Anticommuting sets for the Majorana–Hubbard model on a graph of six sites and nine bonds

The γᵢ are Hermitian, with γᵢγⱼ + γⱼγᵢ = 2δᵢⱼ, and act on 8 states, of both fermion parities. A string is a Hermitian product such as iγ₁γ₂, and squares to 1. Enclose the lowest eigenvalue E₀ of
  H = 2iγ₁γ₂ + 2iγ₁γ₃ + 2iγ₂γ₄ + 2iγ₂γ₅ + 2iγ₂γ₆ + 2iγ₃γ₄ + 2iγ₃γ₅ + 2iγ₃γ₆ + 2iγ₅γ₆ + 3γ₁γ₂γ₃γ₄ + 3γ₁γ₂γ₃γ₅ + 3γ₁γ₂γ₃γ₆ + 3γ₂γ₃γ₄γ₅ + 3γ₂γ₃γ₄γ₆

Bounds are rounded outwards (lower ones down, upper ones up). Percentages come from the rounded numbers as printed.

Giving each term its own lowest eigenvalue, E₀ ≥ −33. These terms anticommute:
  iγ₁γ₂ with iγ₁γ₃, iγ₂γ₄, iγ₂γ₅, iγ₂γ₆, γ₂γ₃γ₄γ₅, γ₂γ₃γ₄γ₆
  iγ₁γ₃ with iγ₃γ₄, iγ₃γ₅, iγ₃γ₆, γ₂γ₃γ₄γ₅, γ₂γ₃γ₄γ₆
  iγ₂γ₄ with iγ₂γ₅, iγ₂γ₆, iγ₃γ₄, γ₁γ₂γ₃γ₅, γ₁γ₂γ₃γ₆
  iγ₂γ₅ with iγ₂γ₆, iγ₃γ₅, iγ₅γ₆, γ₁γ₂γ₃γ₄, γ₁γ₂γ₃γ₆, γ₂γ₃γ₄γ₆
  iγ₂γ₆ with iγ₃γ₆, iγ₅γ₆, γ₁γ₂γ₃γ₄, γ₁γ₂γ₃γ₅, γ₂γ₃γ₄γ₅
  iγ₃γ₄ with iγ₃γ₅, iγ₃γ₆, γ₁γ₂γ₃γ₅, γ₁γ₂γ₃γ₆
  iγ₃γ₅ with iγ₃γ₆, iγ₅γ₆, γ₁γ₂γ₃γ₄, γ₁γ₂γ₃γ₆, γ₂γ₃γ₄γ₆
  iγ₃γ₆ with iγ₅γ₆, γ₁γ₂γ₃γ₄, γ₁γ₂γ₃γ₅, γ₂γ₃γ₄γ₅
  iγ₅γ₆ with γ₁γ₂γ₃γ₅, γ₁γ₂γ₃γ₆, γ₂γ₃γ₄γ₅, γ₂γ₃γ₄γ₆
  γ₁γ₂γ₃γ₄ with γ₁γ₂γ₃γ₅, γ₁γ₂γ₃γ₆, γ₂γ₃γ₄γ₅, γ₂γ₃γ₄γ₆
  γ₁γ₂γ₃γ₅ with γ₁γ₂γ₃γ₆, γ₂γ₃γ₄γ₅
  γ₁γ₂γ₃γ₆ with γ₂γ₃γ₄γ₆
  γ₂γ₃γ₄γ₅ with γ₂γ₃γ₄γ₆
A sum Σ aP of mutually anticommuting strings squares to Σ a², so it is at least −√(Σ a²). Splitting the terms into such groups,
  2iγ₁γ₂ + 2iγ₁γ₃ ≥ −√(4 + 4) = −2√2
  2iγ₂γ₄ + 2iγ₃γ₄ ≥ −√(4 + 4) = −2√2
  3γ₁γ₂γ₃γ₄ + 2iγ₂γ₅ + 2iγ₃γ₅ + 3γ₁γ₂γ₃γ₆ + 3γ₂γ₃γ₄γ₆ ≥ −√(9 + 4 + 4 + 9 + 9) = −√35
  3γ₁γ₂γ₃γ₅ + 3γ₂γ₃γ₄γ₅ + 2iγ₂γ₆ + 2iγ₃γ₆ + 2iγ₅γ₆ ≥ −√(9 + 9 + 4 + 4 + 4) = −√30
and E₀ ≥ −4√2 − √30 − √35 ≥ −17.0502.

Putting a = ⟨P⟩ gives Σ⟨P⟩² ≤ 1 on any such set. These inequalities can be added with weights, even where the sets overlap. The weighted sets
  1 × {iγ₁γ₂, iγ₂γ₄, iγ₂γ₅, iγ₂γ₆}
  1 × {iγ₁γ₃, iγ₃γ₄, iγ₃γ₅, iγ₃γ₆}
  6 × {iγ₂γ₆, iγ₃γ₆, γ₁γ₂γ₃γ₄, γ₁γ₂γ₃γ₅, γ₂γ₃γ₄γ₅}
  4 × {iγ₂γ₄, iγ₃γ₄, γ₁γ₂γ₃γ₅, γ₁γ₂γ₃γ₆}
  4 × {iγ₁γ₂, iγ₁γ₃, γ₂γ₃γ₄γ₅, γ₂γ₃γ₄γ₆}
  1 × {iγ₂γ₅, iγ₃γ₅, γ₁γ₂γ₃γ₄, γ₁γ₂γ₃γ₆, γ₂γ₃γ₄γ₆}
  5 × {iγ₂γ₅, iγ₃γ₅, iγ₅γ₆, γ₁γ₂γ₃γ₆, γ₂γ₃γ₄γ₆}
add up to 5⟨iγ₁γ₂⟩² + 5⟨iγ₁γ₃⟩² + 5⟨iγ₂γ₄⟩² + 7⟨iγ₂γ₅⟩² + 7⟨iγ₂γ₆⟩² + 5⟨iγ₃γ₄⟩² + 7⟨iγ₃γ₅⟩² + 7⟨iγ₃γ₆⟩² + 5⟨iγ₅γ₆⟩² + 7⟨γ₁γ₂γ₃γ₄⟩² + 10⟨γ₁γ₂γ₃γ₅⟩² + 10⟨γ₁γ₂γ₃γ₆⟩² + 10⟨γ₂γ₃γ₄γ₅⟩² + 10⟨γ₂γ₃γ₄γ₆⟩² ≤ 22. By Cauchy–Schwarz, with each squared coupling divided by its coefficient in that sum,
  ⟨H⟩² ≤ 22·(4/5 + 4/5 + 4/5 + 4/7 + 4/7 + 4/5 + 4/7 + 4/7 + 4/5 + 9/7 + 9/10 + 9/10 + 9/10 + 9/10) = 8602/35,
so E₀ ≥ −15.6771.

For an upper bound, start from the state with iγ₁γ₂ = iγ₃γ₄ = iγ₅γ₆ = −1. With c = cos θ and s = sin θ, U = exp(iθG/2) has U†PU = cP + i·sPG if P anticommutes with G. Apply U in turn for
  G = iγ₂γ₆, c₁ = 4/5, s₁ = 3/5
  G = iγ₃γ₅, c₂ = 4/5, s₂ = −3/5
  G = iγ₃γ₆, c₃ = 12/13, s₃ = 5/13
  G = iγ₂γ₅, c₄ = 24/25, s₄ = −7/25
Only products of the fixed strings have nonzero means in the starting state, so ⟨iγ₁γ₂⟩ = −c₁c₄ = −96/125, ⟨iγ₁γ₃⟩ = s₁s₃ = 3/13, ⟨iγ₂γ₄⟩ = s₂s₄ = 21/125, ⟨iγ₂γ₅⟩ = −s₁c₂ = −12/25, ⟨iγ₂γ₆⟩ = s₁s₂s₃c₄ + c₁c₂c₃s₄ = −2424/8125, ⟨iγ₃γ₄⟩ = −c₂c₃ = −48/65, ⟨iγ₃γ₅⟩ = −c₁c₂s₃c₄ − s₁s₂c₃s₄ = −2676/8125, ⟨iγ₃γ₆⟩ = c₁s₂ = −12/25, ⟨iγ₅γ₆⟩ = ⟨γ₁γ₂γ₃γ₄⟩ = −c₁c₂c₃c₄ + s₁s₂s₃s₄ = −4293/8125, ⟨γ₁γ₂γ₃γ₅⟩ = −c₂s₃ = −4/13, ⟨γ₁γ₂γ₃γ₆⟩ = s₂c₄ = −72/125, ⟨γ₂γ₃γ₄γ₅⟩ = −s₁c₃ = −36/65, ⟨γ₂γ₃γ₄γ₆⟩ = c₁s₄ = −28/125. This gives ⟨H⟩ = 2·(−96/125) + 2·(3/13) + 2·(21/125) + 2·(−12/25) + 2·(−2424/8125) + 2·(−48/65) + 2·(−2676/8125) + 2·(−12/25) + 2·(−4293/8125) + 3·(−4293/8125) + 3·(−4/13) + 3·(−72/125) + 3·(−36/65) + 3·(−28/125) ≤ −13.0172.

Hence −15.6771 ≤ E₀ ≤ −13.0172, a gap of 20% of the trial energy's depth below the spectrum's mean (at 0). Numerically (uncertified) E₀ ≈ −13.4536, so the lower bound has 84% of the slack. In the numerical ground state the sets have Σ⟨P⟩² ≈ 1.00, 1.00, 1.00, 1.00, 1.00, 1.00, 1.00. Equality in the bound would need, among other things, ⟨iγ₁γ₃⟩ ≈ −0.56, ⟨iγ₂γ₄⟩ ≈ −0.56 and ⟨γ₁γ₂γ₃γ₅⟩ ≈ −0.42, where that state has 0.17, 0.17 and −0.37.